Three bosons in a quartic double well, in one dimension

Three bosons (ħ = m = 1) move in the continuum on the whole line, in the potential v(x) = 0.25x⁴ − 2x² + 0.1x. They have the softened dipolar repulsion w(r) = 2/(r² + 1)^(3/2). E is the lowest level, and E′ the second level.

Bounds, including those on v, orbital energies and Onsager's cost, are rounded outwards (lower ones down, upper ones up). Tabulated gaps and the percentage recovered come from the printed numbers.

Cutting the line at ±5 with Neumann conditions can only lower E, and v ≥ 105.750 outside. With one, two or three particles out there, their repulsion dropped and the rest bounded as below, the energy is at least −5.272 + 105.750 = 100.478, −2.842 + 2 × 105.750 = 208.658 or 3 × 105.750 = 317.250. So a lower bound for |x| < 5 holds on the whole line, up to 100.478.

Inside the cuts, orbitals 1 to 6 have energies of at least −2.842, −2.474, −0.559, −0.139, 1.164, 2.365. Dropping w gives E ≥ −3 × 2.842 = −8.526.

Onsager: w is positive definite, so the three particles with countercharges 0.7, 0.8 and 1.1 at −2.25, −1.5 and 1.75 have energy ≥ 0, self-terms included. In place of their repulsion, v gains 0.7w(|x + 2.25|) + 0.8w(|x + 1.5|) + 1.1w(|x − 1.75|), at a cost of ½(3 + 0.7² + 0.8² + 1.1²)w(0) + 0.56w(0.75) + 0.88w(3.25) + 0.77w(4) ≤ 5.981. The new levels inside the cuts give E ≥ −3 × 0.688 − 5.981 = −8.045, recovering 26% of w's effect (about 1.84).

A preliminary trial state gives E ≤ −6.68. Bazley's inequality w ≥ P[P(w + c)⁻¹P]⁻¹P − c holds for any projection P and shift c > 0. If P keeps the orbital products with energy under the cutoff −6.68 + 3c, all others stay at or above −6.68, and a finite matrix gives the bound. Projected singly, the pairs in the orbitals (1,1,1), even or odd under exchange, would trade means for harmonic means:
pair | number | ⟨w⟩ | 1/⟨1/(w + 0.1)⟩ − 0.1
(1,1) even | 3 | 1.432 | 1.175
First order is about −8.526 + 3 × 1.432 ≈ −4.230. The cutoff −6.38 keeps four states and gives −6.901. The best trial state's main configurations in the first eight orbitals have these uncertified weights.
orbitals | energy | in that matrix's lowest state | in the best trial state
(1,1,2) | −2 × 2.842 − 2.474 = −8.158 | 0.9992 | 0.9841
(1,2,3) | −2.842 − 2.474 − 0.559 = −5.875 | left out | 0.0034
(2,3,3) | −2.474 − 2 × 0.559 = −3.592 | left out | 0.0029
(1,2,5) | −2.842 − 2.474 + 1.164 = −4.152 | left out | 0.0025
(1,2,6) | −2.842 − 2.474 + 2.365 = −2.951 | left out | 0.0015
(2,3,4) | −2.474 − 0.559 − 0.139 = −3.172 | left out | 0.0014
(1,2,2) | −2.842 − 2 × 2.474 = −7.790 | 0.0001 | 0.0013
all others | – | 0.0007 | 0.0029

Rayleigh–Ritz with walls at ±5 gives upper bounds, and gaps are relative to w's effect, 1.84.
c | cutoff | Neumann states | lower | upper | gap | time
0.1 | −6.38 | 4 | −6.91 | −6.63 | 15% | 40 ms
0.7 | −4.58 | 10 | −6.79 | −6.64 | 8.2% | 40 ms
2 | −0.68 | 33 | −6.699 | −6.685 | 0.76% | 40 ms
5 | 8.32 | 138 | −6.68953 | −6.68883 | 0.038% | 60 ms
10 | 23.32 | 445 | −6.689064 | −6.689033 | 0.0017% | 0.14 s
20 | 53.32 | 1588 | −6.689050 | −6.689039 | 0.00060% | 1.7 s
At the fixed cutoff 23.32, c = 0.5 gives −6.689231, c = 5 gives −6.689082, c = 10 gives −6.689064 and c = 11 gives only the omitted states' 23.32 − 3 × 11 = −9.68. Altogether −6.689050 ≤ E ≤ −6.689039. Even without w, the enclosures of the orbital energies would leave a gap of 9.2×10⁻⁶.

The same method encloses the other states.
state | bound without w (inside the cuts) | main orbitals and weight | lower | upper | minus E
second level | −8.158 | (1,2,2), 98% | −6.331956 | −6.331944 | [0.357083, 0.357106]
third level | −7.790 | (1,2,3), 90% | −4.684249 | −4.684237 | [2.004790, 2.004813]

Other repulsions give:
w | E | E′ − E
0.2/(r² + 1)^(3/2) | [−8.09836, −8.09834] | [0.09383, 0.09387]
0.5/(r² + 1)^(3/2) | [−7.78022, −7.78020] | [0.31586, 0.31590]
1/(r² + 1)^(3/2) | [−7.40926, −7.40923] | [0.36360, 0.36366]
3/(r² + 1)^(3/2) | [−6.00310, −6.00306] | [0.35016, 0.35023]